Proving the ground-state spin of a seven-site cluster with 10 bonds as a site energy varies

The seven sites have one orbital each, and the 10 bonds are 1–2–3–4–5, 1–3, 1–5, 1–7, 2–7, 3–7 and 4–6. The Hamiltonian is H = −Σ tᵢⱼhᵢⱼ + U Σ nᵢ↑nᵢ↓, where hᵢⱼ = Σσ (c†ᵢσ cⱼσ + h.c.) hops along a bond. The hopping tᵢⱼ is 2 on 3–4, and 1 on the other bonds, with U = 4.

Let H(λ) be this Hamiltonian with the energy of sites 2 and 7 raised by λ. E(S) is the finite model's lowest energy with six electrons and total spin S. Which spin is lowest at each point of 0 ≤ λ ≤ 5?

Lower bounds are rounded down, intervals where the spin is proved are rounded inwards, and those that contain a crossing outwards. Percentages come from the printed intervals.

Values on a grid prove nothing in between, but each E is a minimum of functions linear in λ, and so is concave. It therefore lies above the chord through any two lower bounds, between their points, and below the straight line ⟨H(λ)⟩ of any one trial state, whose slope is that state's occupation of the shifted sites. The lower bounds below come from verified Cholesky factorizations (the numbers of multiplets are 490 for S = 0 and 588 for S = 1; 2.1 s in all), and the lines from the lowest state at each point, rounded upwards.

λ | E(0) ≥ | line above E(0) | E(1) ≥ | line above E(1) | other spins ≥
0 | −7.0066 | −7.0065 + 1.5235λ | −6.9876 | −6.9875 + 1.3931λ | −5.7582
0.4 | −6.4183 | −6.9838 + 1.4141λ | −6.4494 | −6.9686 + 1.2982λ | −5.0158
1 | −5.6317 | −6.8318 + 1.2003λ | −5.7109 | −6.8768 + 1.1661λ | −4.0631
2 | −4.5773 | −6.4597 + 0.9413λ | −4.6422 | −6.5956 + 0.9768λ | −2.9095
3 | −3.7243 | −6.0255 + 0.7671λ | −3.7513 | −6.1701 + 0.8063λ | −1.8830
3.5 | −3.3621 | −5.7483 + 0.6818λ | −3.3692 | −5.8975 + 0.7225λ | −1.4277
3.7 | −3.2291 | −5.6257 + 0.6478λ | −3.2280 | −5.7773 + 0.6891λ | −1.2606
4 | −3.0424 | −5.4306 + 0.5971λ | −3.0288 | −5.5858 + 0.6393λ | −1.0294
4.4 | −2.8169 | −5.1541 + 0.5313λ | −2.7861 | −5.3132 + 0.5744λ | −0.7607
5 | −2.5263 | −4.7216 + 0.4391λ | −2.4695 | −4.8809 + 0.4824λ | −0.4395

The lines above E(1) from λ = 2 and 3 meet at λ ≈ 2.4956, at a height of −4.1579. The nearest rival chord, under E(0), is at −4.1546 there and clears both ends too, so S = 1 on that whole interval. Between λ = 0 and 0.4, the chord under E(1) minus the line −7.0065 + 1.5235λ above E(0) goes from 0.0189 to −0.0523, which gives S = 0 from 0 up to 0.10. Between λ = 0.4 and 0, the chord under E(0) minus the line −6.9686 + 1.2982λ above E(1) goes from 0.03102 to −0.0380, which gives S = 1 from 0.4 down to 0.23. The points were chosen one at a time, each near the middle of a long stretch that was still open. Using every interval's chords and the lines from its two ends, they decide this much:

point added | proved | share of the range left open
0 and 5 | S = 0 on (0, 0.03) and (4.88, 5) | 97%
2 | S = 0 on (0, 0.05) and (4.81, 5); S = 1 on (1.73, 2.22) | 85%
4 | S = 0 on (0, 0.05), (3.94, 4.35) and (4.53, 5); S = 1 on (1.73, 2.3) | 70%
1 | S = 0 on (0, 0.07), (3.94, 4.35) and (4.53, 5); S = 1 on (0.63, 2.3) | 48%
3 | S = 0 on (0, 0.07), (3.9, 4.35) and (4.53, 5); S = 1 on (0.63, 3.21) | 29%
3.5 | S = 0 on (0, 0.07), (3.84, 4.35) and (4.53, 5); S = 1 on (0.63, 3.58) | 20%
0.4 | S = 0 on (0, 0.1), (3.84, 4.35) and (4.53, 5); S = 1 on (0.23, 3.58) | 11%
3.7 | S = 0 on (0, 0.1), (3.69, 4.35) and (4.53, 5); S = 1 on (0.23, 3.63) | 7.4%
4.4 | S = 0 on (0, 0.1) and (3.69, 5); S = 1 on (0.23, 3.63) | 3.8%

The singlet and the triplet cross somewhere in 0.10 ≤ λ ≤ 0.23. At λ = 0 their lines' slopes are 1.5235 and 1.3931, so raising λ favours the triplet. The triplet and the singlet cross somewhere in 3.63 ≤ λ ≤ 3.69. At λ = 3.7 their lines' slopes are 0.6891 and 0.6478, so raising λ favours the singlet.